A two-electron InN quantum dot in a magnetic field

Two electrons move in a continuous plane with ħω₀ = 10 meV of parabolic confinement and a perpendicular field of 20 T. InN is modelled by one band with m* = 0.07, dielectric constant 15 and |g*| = 1.7, taking 1 hartree = 27211.4 meV and μ_B = 0.057884 meV/T as exact. Is the ground state a singlet or a triplet?

Bounds on ε, on energies and on the fields at which levels change order are rounded outwards (lower ones down, upper ones up). Percentages come from the printed bounds.

In meV, ½ħω_c = 0.057884 × 20/0.07 = 16.53829, ħω = √(10² + 16.53829²) = 19.32654, and the effective hartree is 27211.4 × 0.07/15² = 8.465769. So the relative motion is p² + r²/4 + λ/r with λ = √(8.465769/19.32654) = 0.6618448. If λ/r raises its lowest level of angular momentum m by ε, the energy is 19.32654(2 + m + ε) − 16.53829m, less 1.7 × 0.057884 × 20 = 1.96806 for the triplets of odd m. Only m ≥ 0 can win.

In the free state, Bazley gives ε ≥ min(λ/⟨r⟩, 2), and first order ε ≤ λ⟨r⟩/(2m + 1). The tangent 1/r ≥ 3/2a − r²/2a³ leaves an oscillator.
m | ⟨r⟩ | Bazley | a | tangent | first order
0 | √(π/2) | 0.528 | 1.6 | 0.6205 + 1(√0.6768 − 1), so 0.443 | 0.830
1 | (3/2)√(π/2) | 0.352 | 2.1 | 0.4727 + 2(√0.8571 − 1), so 0.324 | 0.415
2 | (15/8)√(π/2) | 0.281 | 2.5 | 0.3971 + 3(√0.9153 − 1), so 0.267 | 0.312

Now let f be that state times n powers of r. Rayleigh–Ritz gives upper bounds, and the inner projection λ/r ≥ λ|g⟩⟨g|r|g⟩⁻¹⟨g|, on the functions g = (free Hamiltonian − energy)f, gives lower ones.
m | at λ = 0 | simple bounds | n = 8
0 | 38.653 | [48.857, 54.695] | [52.31629, 52.31630]
1 | 39.473 | [46.276, 47.494] | [47.22649, 47.22650]
2 | 44.230 | [49.660, 50.260] | [50.14946, 50.14947]
The tangent at a = 2.9 puts m = 3 above 49.538 even with the Zeeman term, and rises by about 2.3 for each further m. So the ground state is the m = 1 triplet, with the m = 2 singlet 2.92296 to 2.92298 meV higher. The simple bounds already decide among the listed m.

The first five m have these energies at other fields, where a higher m may lie lower.
B (T) | ħω | λ | m = 0 | m = 1 | m = 2 | m = 3 | m = 4
0 | √(100 + 0²) = 10.00 | 0.9201 | [29.337, 29.338] | [35.508, 35.509] | [44.233, 44.234] | [53.557, 53.558] | [63.125, 63.126]
5 | √(100 + 4.135²) = 10.82 | 0.8845 | [31.421, 31.422] | [33.576, 33.577] | [39.422, 39.423] | [44.912, 44.913] | [51.640, 51.641]
10 | √(100 + 8.2691²) = 12.976 | 0.8077 | [36.821, 36.822] | [35.983, 35.984] | [40.200, 40.201] | [43.148, 43.149] | [48.344, 48.345]
30 | √(100 + 24.81²) = 26.75 | 0.5626 | [69.912, 69.913] | [61.647, 61.648] | [64.353, 64.354] | [62.208, 62.209] | [66.382, 66.383]
40 | √(100 + 33.0766²) = 34.5552 | 0.4950 | [88.053, 88.054] | [77.104, 77.105] | [80.013, 80.014] | [76.262, 76.263] | [80.858, 80.859]
60 | √(100 + 49.61²) = 50.61 | 0.4090 | [124.606, 124.607] | [109.022, 109.023] | [112.856, 112.857] | [106.375, 106.376] | [112.282, 112.283]

These selected pairs of levels provably change order:
m | n | between (T) | width/upper end | time
0 and 1 | 2 | 8.425 and 8.479 | 0.64% | 0.31 s
0 and 1 | 3 | 8.4546 and 8.4572 | 0.031% | 0.28 s
0 and 1 | 4 | 8.45597 and 8.45614 | 0.0020% | 0.26 s
0 and 1 | 6 | 8.45605 and 8.45606 | 0.00012% | 0.26 s
1 and 3 | 8 | 33.55257 and 33.55258 | 3.0×10⁻⁵% | 0.29 s